Zero-point energy of ¹²⁰Sn⁷⁹Br from local energies

The ²Π state of ¹²⁰Sn⁷⁹Br, not rotating and with electron spin ignored, is modelled in cm⁻¹ on the whole line by

H = −0.5986 d²/dx² + V, V = 25080y² − 400y³ + 2200y⁴, y = 1 − e⁻ˣ < 1.

Here x = 1.3(r − 2.521) for a bond length r in Å, and the reduced mass 47.593 u gives the kinetic coefficient K = 0.5986. V was fitted to CCSD(T)/def2-TZVPP energies from 2.33 to 2.86 Å (rms error 0.7 cm⁻¹ about its unrounded minimum) and made to keep a single well outside that range; the rounded numbers define H.

Enclose the lowest eigenvalue E₀, and test the spectroscopic formulas for ¹²⁰Sn⁷⁹Br against it. All claims are about this model, not about experiment.

Bounds, including any figure marked "at least", are rounded outwards (lower ones down, upper ones up). Slacks and percentages come from the printed numbers.

Expanding, V = 25080(x² − 1.016x³ + 0.695x⁴ + …). Perturbation theory then gives levels Y₀₀ + ωₑ(v + ½) − ωₑxₑ(v + ½)², with ωₑ = 2√(0.5986·25080) = 245.0541818, ωₑxₑ = 0.5344429 and Dunham's constant Y₀₀ = 0.0208509.

A Morse curve D(y − η)² has levels (2v + 1)√(KD)(1 − η) − K(v + ½)². With D = 25071.6 and η = 1.8×10⁻⁵, V minus that curve is about −8.123×10⁻⁶ + 0.9026y + 8.4y² − 400y³ + 2200y⁴, which is at least −0.012 (lowest at y = −0.020). So

E₀ ≥ √(0.5986·25071.6)·0.999982 − 0.5986/4 − 0.012 ≥ 122.342.

For A = d/dx + W(y), H = K A†A + U with U = V − KW² + K(1 − y)dW/dy, so E₀ ≥ min U. A linear W repeats the Morse comparison. A term wy² in W would cancel the −400y³ at w ≈ −1.63, and keeps U bounded below for |w| < √(2200/0.5986) = 60.6. Take

W = −0.50797 + 204.74y − 1.63y²,
U ≈ 122.4029 + 0.002128y − 11.43y² − 0.463y³ + 2198y⁴.

U has minima 122.3880 at y = −0.051 and 122.3881 at y = 0.051, so E₀ ≥ 122.387. That removes 62% of the Morse bound's slack. It is still 0.027 under the best upper bound below, 122.4142323. In an uncertified grid solution the discarded K⟨A†A⟩ accounts for 1.5×10⁻⁵ cm⁻¹, and the rest is the mean of U above the bound.

From above, take φ = exp(−204.29x − 204.8e⁻ˣ). Integrating by parts, 409.6⟨yⁿ⁺¹⟩ = (1.02 − n)⟨yⁿ⟩ + n⟨yⁿ⁻¹⟩, so ⟨y⟩ = 0.002490, ⟨y²⟩ = 0.00244152784, ⟨y³⟩ = 6.3178×10⁻⁶ and ⟨y⁴⟩ = 1.78517×10⁻⁵. The kinetic energy is 0.5986·204.29/2, and

E₀ ≤ ⟨H⟩ ≈ 61.1439970 + 61.2335183 − 0.0025271 + 0.0392738, at most 122.414263.

The local energy Hφ/φ ≈ 122.438 + 2.452y − 27.1y² − 400y³ + 2200y⁴ has variance σ² = 0.022857. Also V ≥ 25100y² − 0.8, which puts E₁ above 365.5. Temple's inequality, E₀ ≥ ⟨H⟩ − σ²/(E₁ − ⟨H⟩), then lowers ⟨H⟩ by 0.022857/(365.5 − 122.414263) ≈ 0.0000940, to E₀ ≥ 122.414168.

Now multiply φ by a polynomial F(y). Any positive ψ gives Barta's bound E₀ ≥ min Hψ/ψ, which is the factorization with W = −ψ′/ψ; a linear program chooses F for it. Temple's bound uses the F of lowest energy (Ritz's). Each slack is the distance below 122.4142323, relative to the anharmonic shift |E₀ − ωₑ/2| = 0.113.

degree ≤ | Barta | slack | Temple | slack | Ritz (upper) | time
0 | 121.93 | 429% | 122.414168 | 0.057% | 122.414263 | 200 ms
2 | 122.334 | 71% | 122.414172 | 0.053% | 122.414258 | 400 ms
4 | 122.390 | 21% | 122.4142321 | 0.00018% | 122.4142323 | 600 ms
6 | 122.41389 | 0.30% | 122.4142322 | 8.8×10⁻⁵% | 122.4142323 | 800 ms
8 | 122.4142238 | 0.0075% | 122.4142322 | 8.8×10⁻⁵% | 122.4142323 | 2.3 s

Barta's certificate for degree ≤ 4 is F = 1 − 0.00197y + 0.03y² + 0.57y³ + 0.22y⁴. Its local energy dips to 122.3902 at y = −0.049 and 122.3907 at y = 0.048, while φ has an rms width of 0.049 in y. Sturm's theorem shows that neither F nor (H − 122.39)(Fφ)/φ has a root with y ≤ 1.

Barta's bound passes Temple's for φ alone at degree 8. For ¹²⁰Sn⁷⁹Br the best enclosure is 122.4142322 ≤ E₀ ≤ 122.4142323 cm⁻¹. Hence ωₑ/2 = 122.527 is too high by at least 0.11, ωₑ/2 − ωₑxₑ/4 = 122.3935 is too low by at least 0.020 and ωₑ/2 − ωₑxₑ/4 + Y₀₀ = 122.4143311 is too high by at least 9.8×10⁻⁵.

Gaps and ratios use the printed bounds unless stated. Intermediate decimals and uncertified values are each rounded from full precision, but the tested formulas use the printed constants. The final lower bound is the table's at degree 6, and the worked certificates are lower rungs.